Relaxation rate of a kinetically constrained spin chain

In equilibrium the sites of an infinite chain independently hold 0 or 1, with probabilities 1/4 and 3/4. Site i is redrawn at rate 1 in the surroundings ·00, ·11 and at rate 3 in the surroundings ·10 (the dot is site i), and is frozen otherwise. Bound the generator's gap Δ.

All bounds are rounded outwards (lower ones down, upper ones up). The percentage width comes from the printed bounds, as does the percentage after “at least”, which is rounded down.

Minus the generator is H = Σhᵢ, where hᵢ = g(1 − average over site i), and the rate g depends on the context, which is written with a dot for that site. A site with 11 on its right is always mobile, so that string can spread to free any site, and only constants are invariant.

On 2 free sites (in parentheses) between fixed ones, the nonzero blocks of H are
(00,01,10,11)00: [[6,−3,−3,0], [−1,10,0,−9], [−1,0,4,−3], [0,−3,−1,4]]/4, characteristic polynomial x(x − 1)(2x² − 10x + 11), eigenvalues 0, 1, (5 − √3)/2, (5 + √3)/2
(00,10)01: [[3,−3], [−1,1]]/4, eigenvalues 0, 1
(00,01,10,11)10: [[9,−9,0,0], [−3,6,0,−3], [0,0,9,−9], [0,−1,−3,4]]/4, characteristic polynomial x(x − 3)(4x² − 16x + 9), eigenvalues 0, (4 − √7)/2, 3, (4 + √7)/2
(00,01,10,11)11: [[3,−3,0,0], [−1,4,0,−3], [0,0,3,−3], [0,−1,−1,2]]/4, eigenvalues 0, 1/2, 1, 3/2
(01,11)01: [[9,−9], [−3,3]]/4, eigenvalues 0, 3

On 3 free sites, the slowest blocks of H are
(000,001,010,011,100,101,110,111)10: [[12,−9,0,0,−3,0,0,0], [−3,6,0,−3,0,0,0,0], [0,0,18,−9,0,0,−9,0], [0,−1,−3,7,0,0,0,−3], [−1,0,0,0,10,−9,0,0], [0,0,0,0,−3,6,0,−3], [0,0,−3,0,0,0,12,−9], [0,0,0,−1,0,−1,−3,5]]/4, characteristic polynomial x(x − 3)(4x² − 16x + 9)(64x⁴ − 768x³ + 2960x² − 4056x + 1593), eigenvalues 0, 0.657, (4 − √7)/2, 1.68, 3, …
(000,001,010,011,100,101,110,111)11: [[6,−3,0,0,−3,0,0,0], [−1,4,0,−3,0,0,0,0], [0,0,12,−3,0,0,−9,0], [0,−1,−1,5,0,0,0,−3], [−1,0,0,0,4,−3,0,0], [0,0,0,0,−1,4,0,−3], [0,0,−3,0,0,0,6,−3], [0,0,0,−1,0,−1,−1,3]]/4, characteristic polynomial x(2x − 1)(x − 1)(2x − 3)(64x⁴ − 512x³ + 1360x² − 1416x + 465), eigenvalues 0, 1/2, 0.610, 1, 3/2, …
(001,011,101,111)01: [[9,−9,0,0], [−3,6,0,−3], [0,0,9,−9], [0,−1,−3,4]]/4, characteristic polynomial x(x − 3)(4x² − 16x + 9), eigenvalues 0, (4 − √7)/2, 3, (4 + √7)/2

A short certificate, checked exactly, is M = 0.4{h₁,h₂} + 0.6{h₂,h₃} + {h₁,h₃} + ΣᵢΣ_P aᵢ(P) g(P) Pᵢ ≥ 0, where h = Σg(P) P, with one projector P for each context:
context | g | a₁, a₂, a₃ | g − Σa
·00 | 1 | 0.8, 0.01, 0.01 | 0.18
·10 | 3 | 1.2, 0.65, 0.97 | 0.18
·11 | 1 | 0.2, 0.35, 0.27 | 0.18
The anticommutators have total weight 1 at each distance up to 2, as in H², and farther terms commute and have products ≥ 0. So the translates of M add up to at most H² − 0.18H, and Δ ≥ 0.18.

Upper bounds. A test function Σₓe^(ikx)uₓ gives Δ ≤ f/S, its Dirichlet form over its variance, per site. Below, [w] is 1 where the string w occurs and 0 elsewhere. For u = [10] at k = π, f sums probability × rate × |change|² over one direction of each move that contributes: 0(1→0)00 3/256 × 1/4 × 1; 1(1→0)00 9/256 × 1/4 × 4; 1(1→0)10 27/256 × 3/4 × 1; 1(1→0)11 81/256 × 1/4 × 1. S is the Fourier sum of the covariances at all distances, and both come from unrounded values. The best few distinct bounds from each length of string, with k the best multiple of π/2 or π/3 for each u:
u | mean | covariance at distance 0, 1, … | k | S | f | Δ ≤
[0] | 1/4 | 3/16 | 0 | 3/16 | 57/256 | 19/16
[00] | 1/16 | 15/256, 3/256 | 0 | 21/256 | 75/1024 | 25/28
[10] | 3/16 | 39/256, −9/256 | π | 57/256 | 201/1024 | 67/76
[001] | 3/64 | 183/4096, −9/4096, −9/4096 | 0 | 147/4096 | 165/4096 | 55/49
[110] | 9/64 | 495/4096, −81/4096, −81/4096 | π | 495/4096 | 549/4096 | 61/55
[0011] | 9/256 | 0.0339, −81/65536, −81/65536, −81/65536 | π/3 | 2385/65536 | 711/16384 | 316/265
[00111] | 27/1024 | 0.0257, −0.000695, −0.000695, −0.000695, … | π/3 | 14553/524288 | 2565/65536 | 760/539
[111111] | 729/4096 | 0.146, 0.102, 0.0684, 0.0434, … | 0 | 0.644 | 1.05 | 1.64
Optimizing u on 2, 3, 7, 9 sites (2, 4, 64, 256 parameters, 0.5 s) gives Δ ≤ 0.859, 0.727, 0.67070, 0.670608.

Lower bounds. Let εₘ be the least nonzero level of m consecutive terms with the worst fixed boundary. Terms more than 2 apart commute, so their products are ≥ 0, and ‖h‖ ≤ 3. Squaring the block and adding its translates, as Knabe did, then gives Δ ≥ (mεₘ − 2² × 3)/(m − 2), which no length below makes positive. More flexibly, a semidefinite program makes Σᵢⱼhᵢhⱼ/(m − |i − j|) − γΣhᵢ/m + Y⊗1 − 1⊗Y ≥ 0 on the block, where Y acts on the excited states of m − 1 terms, within each class of strings that they connect. Over all translates Y cancels and only distant products are missing, so H² ≥ γH and Δ ≥ γ.
m | largest matrix | εₘ ≥ | that boundary | unknowns in Y | γ | seconds
3 | 8 | 1/2 | …11 | 20 | 0.478 | 0.04
4 | 16 | 1/2 | …11 | 96 | 0.589 | 0.05
5 | 32 | 1/2 | …11 | 416 | 0.6656 | 0.1
6 | 64 | 1/2 | …11 | 1728 | 0.66974 | 2
7 | 128 | 0.499999 | …11 | 7040 | 0.670509 | 53
8 | 256 | 0.499999 | …11 | – | not run | 0.1

What mattered at m = 6. Each version of that inequality is limited by a worst block state (uncertified), whose products at distance 0, 1, … add up to about the best γ, in units of its energy. With Y = 0 it has ≈0, ≈0, ≈0, ≈0, 50, 50% of its energy on successive terms, whereas Y forces equal shares.
version | % of its energy in the leading contexts | products by distance | γ
Y = 0 | ·11: 100 | 1.000, −0.600, ≈0, ≈0, ≈0, ≈0 | 0.399
no products beyond distance 2 | ·11: 78, ·00: 12, ·10: 10 | 1.194, −0.435, −0.160 | 0.598
full | ·11: 75, ·00: 15, ·10: 10 | 1.211, −0.409, −0.170, 0.026, 0.011, 0.001 | 0.66974

So 0.670509 ≤ Δ ≤ 0.670608, a width of 0.015% of the upper bound. The level ε₈ ≤ 0.500001, with ≈0, ≈0, ≈0, ≈0, ≈0, ≈0, 50, 50% of its energy on successive terms, lies at least 25% below Δ: the ends put it inside the bulk gap.